Zero-point energy of ²⁸Si³¹P from local energies

The ²Σ⁺ state of ²⁸Si³¹P, not rotating and with electron spin ignored, is modelled in cm⁻¹ on the whole line by

H = −2.936 d²/dx² + V, V = 38490y² + 1200y³ + 800y⁴, y = 1 − e⁻ˣ < 1.

Here x = 1.6(r − 2) for a bond length r in Å, and the reduced mass 14.7 u gives the kinetic coefficient K = 2.936. V was fitted to CCSD(T)/def2-TZVPP energies from 1.77 to 2.29 Å (rms error 2 cm⁻¹ about its unrounded minimum) and made to keep a single well outside that range; the rounded numbers define H.

Enclose the lowest eigenvalue E₀, and test the spectroscopic formulas for ²⁸Si³¹P against it. All claims are about this model, not about experiment.

Bounds, including any figure marked "at least", are rounded outwards (lower ones down, upper ones up). Slacks and percentages come from the printed numbers.

Expanding, V = 38490(x² − 0.9688x³ + 0.5574x⁴ + …). Perturbation theory then gives levels Y₀₀ + ωₑ(v + ½) − ωₑxₑ(v + ½)², with ωₑ = 2√(2.936·38490) = 672.329205, ωₑxₑ = 2.712512 and Dunham's constant Y₀₀ = 0.010818.

A Morse curve D(y − η)² has levels (2v + 1)√(KD)(1 − η) − K(v + ½)². With D = 38052 and η = −0.00012, V minus that curve is about −0.0005479 − 9.132y + 438y² + 1200y³ + 800y⁴, which is at least −0.047 (lowest at y = 0.010). So

E₀ ≥ √(2.936·38052)·1.00012 − 2.936/4 − 0.047 ≥ 333.50.

For A = d/dx + W(y), H = K A†A + U with U = V − KW² + K(1 − y)dW/dy, so E₀ ≥ min U. A linear W repeats the Morse comparison. A term wy² in W would cancel the 1200y³ at w ≈ 1.78, and keeps U bounded below for |w| < √(800/2.936) = 16.5. Take

W = −0.48442 + 114.5y + 1.783y²,
U ≈ 335.483 − 0.005344y − 7.092y² + 1.211y³ + 790.7y⁴.

U has minima 335.4671 at y = −0.067 and 335.4671 at y = 0.067, so E₀ ≥ 335.467. That removes 98% of the Morse bound's slack. It is still 0.030 under the best upper bound below, 335.4971747. In an uncertified grid solution the discarded K⟨A†A⟩ accounts for under 10⁻⁵ cm⁻¹, and the rest is the mean of U above the bound.

From above, take φ = exp(−114.02x − 114.5e⁻ˣ). Integrating by parts, 229⟨yⁿ⁺¹⟩ = (0.96 − n)⟨yⁿ⟩ + n⟨yⁿ⁻¹⟩, so ⟨y⟩ = 0.004192, ⟨y²⟩ = 0.00436607998, ⟨y³⟩ = 1.6784×10⁻⁵ and ⟨y⁴⟩ = 5.7048×10⁻⁵. The kinetic energy is 2.936·114.02/2, and

E₀ ≤ ⟨H⟩ ≈ 167.381360 + 168.050418 + 0.020141 + 0.045638, at most 335.49756.

The local energy Hφ/φ ≈ 335.496 − 13.45y − 1.694y² + 1200y³ + 800y⁴ has variance σ² = 0.71209. Also V ≥ 38000y², which puts E₁ above 995.4. Temple's inequality, E₀ ≥ ⟨H⟩ − σ²/(E₁ − ⟨H⟩), then lowers ⟨H⟩ by 0.71209/(995.4 − 335.49756) ≈ 0.001079, to E₀ ≥ 335.49647.

Now multiply φ by a polynomial F(y). Any positive ψ gives Barta's bound E₀ ≥ min Hψ/ψ, which is the factorization with W = −ψ′/ψ; a linear program chooses F for it. Temple's bound uses the F of lowest energy (Ritz's). Each slack is the distance below 335.4971747, relative to the anharmonic shift |E₀ − ωₑ/2| = 0.667.

degree ≤ | Barta | slack | Temple | slack | Ritz (upper) | time
0 | −78.69 | 62100% | 335.49647 | 0.11% | 335.49756 | 200 ms
2 | 334.19 | 196% | 335.49646 | 0.11% | 335.49753 | 400 ms
4 | 335.421 | 11% | 335.4971737 | 0.00015% | 335.4971749 | 500 ms
6 | 335.4947 | 0.37% | 335.4971746 | 1.5×10⁻⁵% | 335.4971747 | 600 ms
8 | 335.497130 | 0.0067% | 335.4971746 | 1.5×10⁻⁵% | 335.4971747 | 1.2 s

Barta's certificate for degree ≤ 6 is F = 1 + 0.004511y + 0.0002y² − 0.592y³ − 0.746y⁴ − 0.503y⁵ + 0.837y⁶. Its local energy dips to 335.49478 at y = −0.132, 335.49481 at y = −0.011 and 335.49479 at y = 0.100, while φ has an rms width of 0.066 in y. Sturm's theorem shows that neither F nor (H − 335.4947)(Fφ)/φ has a root with y ≤ 1.

Barta's bound passes Temple's for φ alone at degree 8. For ²⁸Si³¹P the best enclosure is 335.4971746 ≤ E₀ ≤ 335.4971747 cm⁻¹. Hence ωₑ/2 = 336.165 is too high by at least 0.66, ωₑ/2 − ωₑxₑ/4 = 335.4865 is too low by at least 0.010 and ωₑ/2 − ωₑxₑ/4 + Y₀₀ = 335.497293 is too high by at least 0.00011.

Gaps and ratios use the printed bounds unless stated. Intermediate decimals and uncertified values are each rounded from full precision, but the tested formulas use the printed constants. The final lower bound is the table's at degree 6, and the worked certificates are lower rungs.